Casimir inequalities for a spin-½ Heisenberg strip with four sites, one pentagon and one pendant spin per cell

Each cell n ∈ ℤ has spins aₙ, bₙ, cₙ and dₙ of length ½ (ħ = 1), and

H = Σₙ [aₙ·bₙ + 2 (aₙ·cₙ + cₙ·bₙ₊₁ + bₙ·aₙ₊₁) + cₙ·dₙ].

Bound the ground-state energy per cell, e, in exact rationals by adding angular momenta.

Bounds and percentage ranges are rounded outwards (lower ends down, upper ends up), but a fraction's decimal after ≈ is rounded to the nearest. The gap and percentages come from the printed bounds.

Averaged over n, let x = ⟨aₙ·bₙ⟩, y = ⟨aₙ·cₙ + cₙ·bₙ₊₁⟩/2, z = ⟨bₙ·aₙ₊₁⟩ and u = ⟨cₙ·dₙ⟩, so that e = x + 4y + 2z + u. A block here is two groups of spins, with one coupling inside each and one between them. The pairs in a group of total length A add up to [A(A + 1) − Σs(s + 1)]/2, and groups of lengths A ≥ B have a scalar product in [−B(A + 1), AB]. A block's lowest level, averaged over its images under the lattice's symmetries, is a linear inequality on the means, and a linear program combines these.

Single bonds give x ≥ −3/4, y ≥ −3/4, z ≥ −3/4 and u ≥ −3/4, so e ≥ −3/4 − 3 − 3/2 − 3/4 = −6.

Blocks of three spins:
- b₁·(a₁ + a₂) ≥ −½×(1 + 1), so x + z ≥ −1 (the last optimum had −3/2).
- c₁·(a₁ + b₂) ≥ −½×(1 + 1), so y ≥ −1/2 (was −3/4).
- a₂·(b₁ + c₂) ≥ −½×(1 + 1), so y + z ≥ −1 (was −3/2).
- c₁·(a₁ + d₁) ≥ −½×(1 + 1), so y + u ≥ −1 (was −3/2).
Then e = (x + z) + 2y + (y + z) + (y + u) ≥ −1 − 1 − 1 − 1 = −4. An optimal point is x = −1/2, y = −1/2, z = −1/2, u = −1/2.

Blocks of four spins:
- a₂·(b₁ + b₂ + c₂) ≥ −½×(3/2 + 1), so x + y + z ≥ −5/4 (was −3/2).
- c₁·(a₁ + d₁ + b₂) ≥ −½×(3/2 + 1), so 2y + u ≥ −5/4 (was −3/2).
Then e = (x + y + z) + (y + z) + (2y + u) ≥ −5/4 − 1 − 5/4 = −7/2 = −3.5. An optimal point is x = −1/4, y = −1/4, z = −3/4, u = −3/4. Such blocks of five or six gain nothing in x, y, z and u alone.

Bring in the uncoupled p = ⟨bₙ·cₙ + cₙ·aₙ₊₁⟩/2, q = ⟨aₙ·aₙ₊₁ + bₙ·bₙ₊₁⟩/2 and r = ⟨bₙ·cₙ₊₁ + cₙ·aₙ₊₂⟩/2, which must cancel in the end:
- With b₁ + b₂ + c₂ of length ½ or 3/2, 3 a₂·(b₁ + b₂ + c₂) + b₁·b₂ + b₁·c₂ + b₂·c₂ is at least −9/4 − 3/4 = −3 or −15/4 + 3/4 = −3, so 3x + 3y + 3z + p + q + r ≥ −3.
- With a₁ + c₁ of length 0 or 1, −2 a₂·(a₁ + c₁) + a₁·c₁ is at least 0 − 3/4 = −3/4 or −1 + 1/4 = −3/4, so y − 2p − 2q ≥ −3/4.
- With b₁ + a₂ of length 0 or 1, −2 c₁·(b₁ + a₂) + b₁·a₂ is at least 0 − 3/4 = −3/4 or −1 + 1/4 = −3/4, so z − 4p ≥ −3/4.
- With b₂ + c₂ of length 0 or 1, −2 b₁·(b₂ + c₂) + b₂·c₂ is at least 0 − 3/4 = −3/4 or −1 + 1/4 = −3/4, so p − 2q − 2r ≥ −3/4.
- b₁·c₂ ≤ ½×½, so r ≤ 1/4.
Then e = (1/3)(3x + 3y + 3z + p + q + r) + (13/14)(y + z) + (2y + u) + (1/14)(y − 2p − 2q) + (1/14)(z − 4p) + (2/21)(p − 2q − 2r) − (1/7)r ≥ −1 − 13/14 − 5/4 − 3/56 − 3/56 − 1/14 − 1/28 = −95/28 ≈ −3.3929. An optimal point is x = −1/7, y = −11/28, z = −17/28, u = −13/28, p = 1/28, q = 1/7, r = 1/4.

All two-group blocks of up to six among seven consecutive spins (ordered a₁, b₁, c₁, d₁, a₂, …), with 16 unknowns, give e ≥ −3.3699 from 11 inequalities, a separate certificate that is not printed. The uncoupled p, q and r were picked with hindsight, by trying subsets of the means in this program's certificate.

From above, take products of blocks in which two groups at full length are coupled to their least total spin. The projection theorem gives the moments, and a bond between blocks has their product. Periods of 1 and 2 cells were searched.
- Single spins, repeated every cell: point a₁, c₁ up and b₁, d₁ down. Then x = −1/4, y = (1/4 − 1/4)/2 = 0, z = −1/4 and u = −1/4, so e ≤ −1.
- Pairs, repeated every cell: couple b₁ with a₂ to a singlet, so that ⟨b₁·a₂⟩ = −3/4; likewise c₁ with d₁. Then x = 0, y = 0, z = −3/4 and u = −3/4, so e ≤ −9/4 = −2.25.
- Up to five spins, repeated every cell: couple b₁ + c₂ (spin 1) with a₂ + d₂ (spin 1) to a singlet, so that, for example, ⟨b₁·a₂⟩ = −1/2. Then x = 0, y = (−1/2 + 0)/2 = −1/4, z = −1/2 and u = −1/2, so e ≤ −5/2 = −2.5.

Numerically, locally translation-invariant density matrices on 11 spins certify e ≥ −3.052 (1 s for the best cluster tried), and a matrix-product state of bond dimension 32 certifies e ≤ −2.955 (2 s). The gap between the rational bounds −3.3699 (from all two-group blocks) and −5/2 is 0.870, about 29% of |e| ≈ 2.955. By the numerical bounds, the rational lower bound's own error is 36 to 48% of that gap.

The matrix-product state has x = −0.073, y = −0.345, z = −0.517, u = −0.469, p = 0.009, q = 0.040 and r = 0.176 (uncertified). Its excess over −95/28 is the sum of each inequality's slack times its multiplier:

inequality | slack | multiplier | product
3x + 3y + 3z + p + q + r ≥ −3 | 0.420 | 1/3 | 0.140
y + z ≥ −1 | 0.138 | 13/14 | 0.128
2y + u ≥ −5/4 | 0.091 | 1 | 0.091
y − 2p − 2q ≥ −3/4 | 0.307 | 1/14 | 0.022
z − 4p ≥ −3/4 | 0.197 | 1/14 | 0.014
p − 2q − 2r ≥ −3/4 | 0.327 | 2/21 | 0.031
r ≤ 1/4 | 0.074 | 1/7 | 0.011

These products, from the rounded means, add up to 0.437.

With coupling J on the x and u bonds, e = Jx + 4y + 2z + Ju. Leaving out the uncoupled pairs, the inequalities above give:

J | optimal x, y, z, u | e ≥
0 to 1 | −1/4, −1/2, −1/2, −1/4 | −3 − (1/2)J
1 to 2 | −1/4, −1/4, −3/4, −3/4 | −5/2 − J
2 to 8 | −3/4, −1/4, −1/4, −3/4 | −3/2 − (3/2)J